Raising a lower bound one three-body moment at a time: 3 electrons in 5 orbitals of the Zn⁻ ion

The Zn⁻ ion. We keep 3 electrons in 5 localized ROHF/def2-TZVP orbitals of the doublet, and freeze the other 28. Filled in the mean field: 1 = s(Zn). Half filled: 2 = px(Zn). Empty: 3 = pz(Zn), 4 = py(Zn), 5 = outer s(Zn). Outer orbitals lie beyond the valence shells.

Let a_p and b_p remove an up and a down electron from orbital p, and E_pq = a_p†a_q + b_p†b_q. Then H = Σ h_pq E_pq + ½ Σ (pq|rs) (E_pq E_rs − δ_qr E_ps) is defined by these rounded integrals, with h_pq = h_qp and (pq|rs) = (qp|rs) = (rs|pq). Any others are set to zero. That can drop small repulsion integrals, apart from their mean field, which we add to h. With that and the rounding, this H is only a model of the active space. Energies are in millihartree.
h11 = −594, h22 = −371, h33 = −411, h44 = −411, h55 = −216, h15 = −84
(11|11) = 293, (11|22) = 230, (11|33) = 273, (11|44) = 273, (11|55) = 257, (22|22) = 217, (22|33) = 213, (22|44) = 213, (22|55) = 208, (33|33) = 278, (33|44) = 247, (33|55) = 241, (44|44) = 278, (44|55) = 241, (55|55) = 236
(12|12) = 44, (13|13) = 61, (14|14) = 61, (15|15) = 37, (23|23) = 12, (24|24) = 12, (25|25) = 12, (34|34) = 16, (35|35) = 16, (45|45) = 16
(11|15) = 55, (22|15) = 32, (33|15) = 39, (44|15) = 39, (55|15) = 42
(12|25) = 6, (13|35) = −7, (14|45) = −7

E₀ is the lowest energy of this finite-basis H for N↑ = 2 up and N↓ = 1 down electrons. Write u_p = a_p†a_p and d_p = b_p†b_p for the occupations. ⟨H⟩ is linear in the moments, the expectation values of normal-ordered products, which make up the reduced density matrices (RDMs). As H is real, we can take the state to be real, so that a product and its adjoint have the same moment. Minimizing ⟨H⟩ over all values of the moments that meet a chosen set of necessary conditions is a semidefinite program, and gives a lower bound (the variational 2-RDM method, or bootstrap).

The N-representability conditions that we impose are:
- Sum rules: ⟨(N↑ − 2)X⟩ = ⟨(N↓ − 1)X⟩ = 0, where X is 1, a_p†a_q or b_p†b_q.
- Products of occupations have the moments of some probability distribution over determinants. Any other moment has the box bounds ±0.5.
- The square O†O has ⟨O†O⟩ ≥ 0 for every real combination O of the operators in a chosen basis, so that their moment matrix ⟨A†B⟩ is positive semidefinite. It has a block for each way of changing N↑ and N↓: a†a (with b†b and 1), a†b, b†a, aa, ba, bb, a†a†, a†b†, b†b†, a, b, a† and b†. Complete blocks give the P (pair), Q (hole pair) and G (particle–hole) conditions.

This H is small enough to diagonalize, so we do that first. To make a trial state, we take the main kets of the exact lowest state, and optimize and round their amplitudes. This trial state, which we don't normalize, gives an upper bound. In its kets, pq creates the singlet pair a_p†b_q† + a_q†b_p†, pp creates a_p†b_p†, and a lone p creates a_p†.
ψ = 20|11 2⟩ − 3|33 2⟩ − 3|44 2⟩ − |55 2⟩
Its energy is U ≈ −870.695, and its correlation energy, counted from its first ket, is 21. The orbitals hold 1.91, 1.00, 0.04, 0.04 and 0.00 electrons, each rounded separately. By the gap we mean U minus the lower bound, and by a gain or loss a rise or fall of the lower bound.

Let T be a product that moves one or two electrons, and let Π project on a pattern of occupations of some spin orbitals that T leaves alone, its spectators. The Cauchy–Schwarz inequality gives |⟨ΠT⟩| ≤ √(⟨ΠT†T⟩⟨ΠTT†⟩), which is the condition from a 2×2 moment matrix. For T = a1†a2, say, T†T = u2(1 − u1) and TT† = u1(1 − u2). So the right side has the probabilities of the determinants that ΠT acts on and leads to, and our distribution gives both. With one spectator for a T that moves two electrons, or two for a T that moves one, the left sides for all the patterns share a single new three-body moment z: the average of T times the spectators' occupations. Each confines z to an interval, and if the intervals don't meet, the minimizer is ruled out.

We start with these operators in the basis:
Complete blocks: aa, ba, bb
The bound is then −921.1.

At each step we add one three-body moment with its inequalities. A candidate's conflict is the highest lower end of its intervals minus the lowest upper end, which is never positive in a true state. We work it out for every new moment whose patterns can all occur. Where it is positive, we shortlist the moments with the largest conflicts, the best by a cheap score that uses ψ, and a few at random. We try each candidate by solving again, and keep the best. Those that we show or work through are picked afterwards: the winner, and a random sample of the others. Choices are made before rounding, and ties or very near ties are broken arbitrarily. Gains, losses and computed bounds follow from the rounded gaps, so a very small gain or loss shows as zero. Moments, matrix entries, weights and other diagnostics are each rounded from unrounded values, so they can disagree in the last digits, or show as zero when small. Numbers are computed in floating point unless they are called proved. Proved bounds are rounded outwards, and the windows between them come from the printed numbers, as do percentages. By the minimizer we mean the optimal moments, taken near their analytic centre if they aren't unique.

Step 1. The gap is 50.4. We try 15 candidates, and show 10.
The off-diagonal moments that lower the minimizer's energy most, relative to ψ, are ⟨a1†b1†b2a2⟩ = −0.27 (0.00 in ψ; coefficient 88 in ⟨H⟩, counting every term with this moment), ⟨a1†b2†b1a2⟩ = −0.23 (0.00 in ψ; coefficient 88 in ⟨H⟩), ⟨a1†b3†b1a3⟩ = −0.08 (0.00 in ψ; coefficient 122 in ⟨H⟩) and ⟨a1†b4†b1a4⟩ = −0.08 (0.00 in ψ; coefficient 122 in ⟨H⟩).
The minimizer's likeliest determinants have these probabilities (and in ψ): u1u2d1 0.58 (0.95), u1u3d1 0.10 (0.0000), u1u4d1 0.10 (0.0000), u1u2d2 0.093 (0.0000), u1u3d3 0.060 (0.0000), u1u4d4 0.060 (0.0000), u1u2d5 0.0021 (0.0000).
(a) Take T = a1†b1†b2a2 and z = ⟨u3T⟩. The minimizer has ⟨T⟩ = −0.27 (0.00 in ψ; coefficient 88 in ⟨H⟩).
For u3 = 1, |z| ≤ √(0 × 0.10) = 0.00.
For u3 = 0, |⟨T⟩ − z| ≤ √(0 × 0.10) = 0.00, so −0.27 ≤ z ≤ −0.27.
The conflict is 0.27, and adding z gains 11.9.
(b) Take T = a4†b1†b4a5 and z = ⟨u1T⟩. The minimizer has ⟨T⟩ = −0.00187 (0.0000 in ψ; coefficient −14 in ⟨H⟩).
For u1 = 1, |z| ≤ √(0 × 0.10) = 0.00000.
For u1 = 0, |⟨T⟩ − z| ≤ √(0 × 0) = 0.00000, so −0.00187 ≤ z ≤ −0.00187.
The conflict is 0.00187, and adding z gains 0.0.
Other candidates:
T | spectators | conflict | gain
a1†b1†b2a2 | u4 | 0.27 | 11.9
a1†b1†b2a2 | u5 | 0.27 | 12.1
a1†b1†b3a3 | u2 | 0.21 | 6.4
a1†b1†b3a3 | u4 | 0.21 | 6.4
a1†b1†b4a4 | u3 | 0.21 | 6.4
a1†b2†b1a2 | u3 | 0.23 | 11.0
a1†b2†b1a2 | u4 | 0.23 | 11.0
a1†b2†b1a2 | u5 | 0.23 | 11.0
We keep T = a1†b1†b2a2 with spectator u5.

Step 2. The gap is 38.3. We try 15 candidates, and show 6.
Take T = b1†b5 and z = ⟨u2u3T⟩. The minimizer has ⟨T⟩ = −0.0216 (0.000 in ψ; coefficient −168 in ⟨H⟩), ⟨u2T⟩ = 0.0208 (0.000 in ψ; coefficient 64 in ⟨H⟩) and ⟨u3T⟩ = −0.0032 (0.0000 in ψ; coefficient 78 in ⟨H⟩).
For u2 = 1 and u3 = 1, |z| ≤ √(0 × 0) = 0.0000.
For u2 = 1 and u3 = 0, |⟨u2T⟩ − z| ≤ √(0.001563 × 0.277) = 0.0208, so 0.0000 ≤ z ≤ 0.0416.
For u2 = 0 and u3 = 1, |⟨u3T⟩ − z| ≤ √(0.000041 × 0.253) = 0.0032, so −0.0064 ≤ z ≤ 0.0000.
For u2 = 0 and u3 = 0, |⟨T⟩ − ⟨u2T⟩ − ⟨u3T⟩ + z| ≤ √(0.00333 × 0.2530) = 0.0290, so 0.0102 ≤ z ≤ 0.0682.
The conflict is 0.0102, and adding z gains 0.1.
Other candidates:
T | spectators | conflict | gain
a1†b1†b3a3 | u4 | 0.27 | 9.4
a1†b1†b3a3 | u5 | 0.27 | 9.2
a1†b1†b4a4 | u2 | 0.27 | 9.4
a1†b1†b4a4 | u5 | 0.27 | 9.2
a1†b4†b1a4 | u5 | 0.16 | 6.0
We keep T = a1†b1†b3a3 with spectator u4.

Step 3. The gap is 28.86. We try 14 candidates, and show 8.
Off the diagonal, the energy is lowered most by ⟨a1†b4†b1a4⟩ = −0.19 (0.00 in ψ; coefficient 122 in ⟨H⟩), ⟨a1†b1†b4a4⟩ = −0.32 (−0.14 in ψ; coefficient 122 in ⟨H⟩), ⟨a1†b2†b1a2⟩ = −0.14 (0.00 in ψ; coefficient 88 in ⟨H⟩) and ⟨u1b1†b5⟩ = −0.07 (0.00 in ψ; coefficient 110 in ⟨H⟩).
(a) Take T = a1†a5 and z = ⟨u2d1T⟩. The minimizer has ⟨T⟩ = −0.008 (0.000 in ψ; coefficient −168 in ⟨H⟩), ⟨u2T⟩ = 0.015 (0.000 in ψ; coefficient 52 in ⟨H⟩) and ⟨d1T⟩ = −0.023 (0.000 in ψ; coefficient 110 in ⟨H⟩).
For u2 = 1 and d1 = 1, |z| ≤ √(0 × 0.51) = 0.000.
For u2 = 1 and d1 = 0, |⟨u2T⟩ − z| ≤ √(0.00043 × 0.0020) = 0.001, so 0.014 ≤ z ≤ 0.016.
For u2 = 0 and d1 = 1, |⟨d1T⟩ − z| ≤ √(0.00069 × 0.31) = 0.015, so −0.038 ≤ z ≤ −0.008.
For u2 = 0 and d1 = 0, |⟨T⟩ − ⟨u2T⟩ − ⟨d1T⟩ + z| ≤ √(0.00044 × 0.16) = 0.008, so −0.008 ≤ z ≤ 0.008.
The conflict is 0.022, and adding z gains 0.52.
(b) Take T = a1†b2†b1a2 and z = ⟨u4T⟩. The minimizer has ⟨T⟩ = −0.136 (0.00 in ψ; coefficient 88 in ⟨H⟩).
For u4 = 1, |z| ≤ √(0 × 0) = 0.000.
For u4 = 0, |⟨T⟩ − z| ≤ √(0 × 0.036) = 0.000, so −0.136 ≤ z ≤ −0.136.
The conflict is 0.136, and adding z gains 2.98.
Other candidates:
T | spectators | conflict | gain
a1†b1†b4a4 | u2 | 0.32 | 12.17
a1†b1†b4a4 | u3 | 0.31 | 12.16
a1†b2†b1a2 | u3 | 0.14 | 2.98
a1†b4†b1a4 | u3 | 0.19 | 7.60
a1†b4†b1a4 | u5 | 0.19 | 7.60
a1†b5†b4a4 | u5 | 0.026 | 1.35
We keep T = a1†b1†b4a4 with spectator u2.

Step 4. The gap is 16.69. We try 14 candidates, and show 7.
The minimizer's likeliest determinants have these probabilities (and in ψ): u1u2d1 0.87 (0.95), u1u3d2 0.037 (0.0000), u1u4d2 0.035 (0.0000), u2u4d4 0.021 (0.021), u2u3d3 0.021 (0.021), u1u5d5 0.0049 (0.0000), u1u5d2 0.0034 (0.0000).
(a) Take T = a1†b2†b1a2 and z = ⟨u5T⟩. The minimizer has ⟨T⟩ = −0.26 (0.00 in ψ; coefficient 88 in ⟨H⟩).
For u5 = 1, |z| ≤ √(0 × 0.0034) = 0.00.
For u5 = 0, |⟨T⟩ − z| ≤ √(0 × 0.072) = 0.00, so −0.26 ≤ z ≤ −0.26.
The conflict is 0.26, and adding z gains 13.25.
(b) Take T = a2†b3†b2a3 and z = ⟨u1T⟩. The minimizer has ⟨T⟩ = −0.028 (0.000 in ψ; coefficient 24 in ⟨H⟩).
For u1 = 1, |z| ≤ √(0.037 × 0.00000055) = 0.000.
For u1 = 0, |⟨T⟩ − z| ≤ √(0 × 0) = 0.000, so −0.028 ≤ z ≤ −0.028.
The conflict is 0.028, and adding z gains 0.38.
Other candidates:
T | spectators | conflict | gain
b1†b5 | u1, u3 | 0.071 | 2.52
b1†b5 | u1, u5 | 0.071 | 2.64
a1†b1†b5a5 | u3 | 0.043 | 0.55
a1†b2†b1a2 | u3 | 0.26 | 13.24
a2†b4†b2a4 | u3 | 0.027 | 0.36
We keep T = a1†b2†b1a2 with spectator u5.

Step 5. The gap is 3.44. We try 14 candidates, and show 10.
(a) Take T = b1†b5 and z = ⟨u1u5T⟩. The minimizer has ⟨T⟩ = −0.020 (0.000 in ψ; coefficient −168 in ⟨H⟩), ⟨u1T⟩ = −0.094 (0.00 in ψ; coefficient 110 in ⟨H⟩) and ⟨u5T⟩ = −0.001 (0.0000 in ψ; coefficient 84 in ⟨H⟩).
For u1 = 1 and u5 = 1, |z| ≤ √(0.0065 × 0) = 0.000.
For u1 = 1 and u5 = 0, |⟨u1T⟩ − z| ≤ √(0.00292 × 0.94) = 0.052, so −0.146 ≤ z ≤ −0.042.
For u1 = 0 and u5 = 1, |⟨u5T⟩ − z| ≤ √(0.00025 × 0.00012) = 0.000, so −0.001 ≤ z ≤ −0.001.
For u1 = 0 and u5 = 0, |⟨T⟩ − ⟨u1T⟩ − ⟨u5T⟩ + z| ≤ √(0 × 0.000021) = 0.000, so −0.075 ≤ z ≤ −0.075.
The conflict is 0.075, and adding z gains 2.72.
(b) Take T = a1†b1†b5a5 and z = ⟨u3T⟩. The minimizer has ⟨T⟩ = −0.080 (−0.048 in ψ; coefficient 74 in ⟨H⟩).
For u3 = 1, |z| ≤ √(0 × 0) = 0.000.
For u3 = 0, |⟨T⟩ − z| ≤ √(0.00025 × 0.94) = 0.015, so −0.095 ≤ z ≤ −0.065.
The conflict is 0.065, and adding z gains 0.98.
Other candidates:
T | spectators | conflict | gain
a1†a5 | u2, d5 | 0.0073 | 0.99
b1†b5 | u1, u2 | 0.15 | 2.71
b1†b5 | u1, u3 | 0.074 | 2.57
b1†b5 | u1, u4 | 0.074 | 2.57
b1†b5 | u2, u4 | 0.075 | 1.83
a1†b1†b5a5 | u2 | 0.064 | 0.98
a1†b1†b5a5 | u4 | 0.064 | 0.98
a1†b5†b1a5 | u4 | 0.00047 | 0.02
We keep T = b1†b5 with spectators u1 and u5.

Step 6. The gap is 0.721. We try 14 candidates, and show 10.
(a) Take T = a1†b1†b5a5 and z = ⟨u2T⟩. The minimizer has ⟨T⟩ = −0.056 (−0.048 in ψ; coefficient 74 in ⟨H⟩).
For u2 = 1, |z| ≤ √(0.000056 × 0.95) = 0.007.
For u2 = 0, |⟨T⟩ − z| ≤ √(0 × 0.0037) = 0.000, so −0.056 ≤ z ≤ −0.056.
The conflict is 0.049, and adding z gains 0.408.
(b) Take T = a4†b4†b5a5 and z = ⟨u1T⟩. The minimizer has ⟨T⟩ = 0.0088 (0.0072 in ψ; coefficient 32 in ⟨H⟩).
For u1 = 1, |z| ≤ √(0.0033 × 0.0000082) = 0.0002.
For u1 = 0, |⟨T⟩ − z| ≤ √(0.000056 × 0.023) = 0.0011, so 0.0077 ≤ z ≤ 0.0099.
The conflict is 0.0075, and adding z gains 0.234.
Other candidates:
T | spectators | conflict | gain
a1†a5 | u2, d5 | 0.0030 | 0.080
a1†a5 | u3, d1 | 0.0034 | 0.012
a1†a5 | u4, d1 | 0.0035 | 0.011
a1†b1†b5a5 | u3 | 0.049 | 0.245
a2†b1†b2a5 | u1 | 0.0093 | 0.004
a3†b3†b5a5 | u1 | 0.0074 | 0.233
a3†b3†b5a5 | u2 | 0.0072 | 0.357
a1†b5†b2a2 | u5 | 0.00042 | 0.004
We keep T = a1†b1†b5a5 with spectator u2.

Step 7. The gap is 0.313. We try 15 candidates, and show 7.
The minimizer's likeliest determinants have these probabilities (and in ψ): u1u2d1 0.95 (0.95), u2u3d3 0.023 (0.021), u2u4d4 0.023 (0.021), u2u5d5 0.0020 (0.0024), u1u3d1 0.0012 (0.0000), u1u4d1 0.0012 (0.0000).
(a) Take T = a2†b1†b2a5 and z = ⟨u3T⟩. The minimizer has ⟨T⟩ = −0.0173 (0.000 in ψ; coefficient 12 in ⟨H⟩).
For u3 = 1, |z| ≤ √(0.000081 × 0.0000000070) = 0.0000.
For u3 = 0, |⟨T⟩ − z| ≤ √(0.000245 × 0.948) = 0.0152, so −0.0325 ≤ z ≤ −0.0021.
The conflict is 0.0021, and adding z gains 0.000.
(b) Take T = a2†b3†b2a3 and z = ⟨u1T⟩. The minimizer has ⟨T⟩ = −0.0024 (0.0000 in ψ; coefficient 24 in ⟨H⟩).
For u1 = 1, |z| ≤ √(0.00013 × 0.00018) = 0.0002.
For u1 = 0, |⟨T⟩ − z| ≤ √(0.000081 × 0) = 0.0000, so −0.0024 ≤ z ≤ −0.0024.
The conflict is 0.0022, and adding z gains 0.029.
Other candidates:
T | spectators | conflict | gain
a1†a5 | u2, d5 | 0.0015 | 0.004
b1†b5 | u3, u5 | 0.0046 | 0.000
a2†b1†b2a5 | u1 | 0.0046 | 0.003
a2†b4†b2a4 | u5 | 0.0022 | 0.029
a1†b5†b3a3 | u2 | 0.0026 | 0.004
We keep T = a2†b3†b2a3 with spectator u1.

Step 8. The gap is 0.284. We try 14 candidates, and show 9.
(a) Take T = b1†b5 and z = ⟨u3u5T⟩. The minimizer has ⟨T⟩ = −0.01703 (0.000 in ψ; coefficient −168 in ⟨H⟩), ⟨u3T⟩ = −0.00005 (0.00000 in ψ; coefficient 78 in ⟨H⟩) and ⟨u5T⟩ = −0.00019 (0.00000 in ψ; coefficient 84 in ⟨H⟩).
For u3 = 1 and u5 = 1, |z| ≤ √(0.0000061 × 0) = 0.00000.
For u3 = 1 and u5 = 0, |⟨u3T⟩ − z| ≤ √(0.000013 × 0.00013) = 0.00004, so −0.00009 ≤ z ≤ −0.00001.
For u3 = 0 and u5 = 1, |⟨u5T⟩ − z| ≤ √(0.0020 × 0.000019) = 0.00019, so −0.00038 ≤ z ≤ 0.00000.
For u3 = 0 and u5 = 0, |⟨T⟩ − ⟨u3T⟩ − ⟨u5T⟩ + z| ≤ √(0.0002858 × 0.9502) = 0.01648, so 0.00031 ≤ z ≤ 0.03327.
The conflict is 0.00032, and adding z gains 0.000.
(b) Take T = a2†b1†b2a5 and z = ⟨u1T⟩. The minimizer has ⟨T⟩ = −0.0174 (0.000 in ψ; coefficient 12 in ⟨H⟩).
For u1 = 1, |z| ≤ √(0.000214 × 0.948) = 0.0142.
For u1 = 0, |⟨T⟩ − z| ≤ √(0.00011 × 0.0000052) = 0.0000, so −0.0174 ≤ z ≤ −0.0174.
The conflict is 0.0032, and adding z gains 0.002.
Other candidates:
T | spectators | conflict | gain
b1†b5 | u2, u5 | 0.016 | 0.003
b1†b5 | u4, u5 | 0.013 | 0.003
a2†b1†b2a5 | u4 | 0.0032 | 0.002
a1†b4†b1a4 | u2 | 0.00071 | 0.003
a2†b4†b2a4 | u1 | 0.0023 | 0.032
a2†b4†b2a4 | u3 | 0.0022 | 0.032
a2†b4†b2a4 | u5 | 0.0023 | 0.032
We keep T = a2†b4†b2a4 with spectator u1.

With 8 three-body moments, the bound is −870.947 and the gap is 0.252. We stop here, because our limited search finds no candidate that gains much, though a wider one might. This is what each of the earlier moments is now worth:
T | spectators | gain when added | loss if removed now
a1†b1†b2a2 | u5 | 12.1 | 8.77
a1†b1†b3a3 | u4 | 9.4 | 24.75
a1†b1†b4a4 | u2 | 12.17 | 24.75
a1†b2†b1a2 | u5 | 13.25 | 12.31
b1†b5 | u1, u5 | 2.72 | 2.155
a1†b1†b5a5 | u2 | 0.408 | 0.412
a2†b3†b2a3 | u1 | 0.029 | 0.032
For comparison, complete P, Q and G conditions with our distribution over determinants but none of these inequalities would leave a gap of 0.241. Adding the T1 and T2 conditions as well, ⟨O†O + OO†⟩ ≥ 0 for every cubic O, would leave 0.241.

The sum-of-squares certificate for the conditions that we chose, rounded to rational numbers and verified in exact arithmetic, proves E₀ ≥ −870.947.

With the trial state, we have proved −870.947 ≤ E₀ ≤ −870.694, a window of 0.253, or 1.2% of ψ's correlation energy. Our earlier diagonalization gave E₀ ≈ −870.936, so the lower bound is off by 0.011 and the upper by 0.242.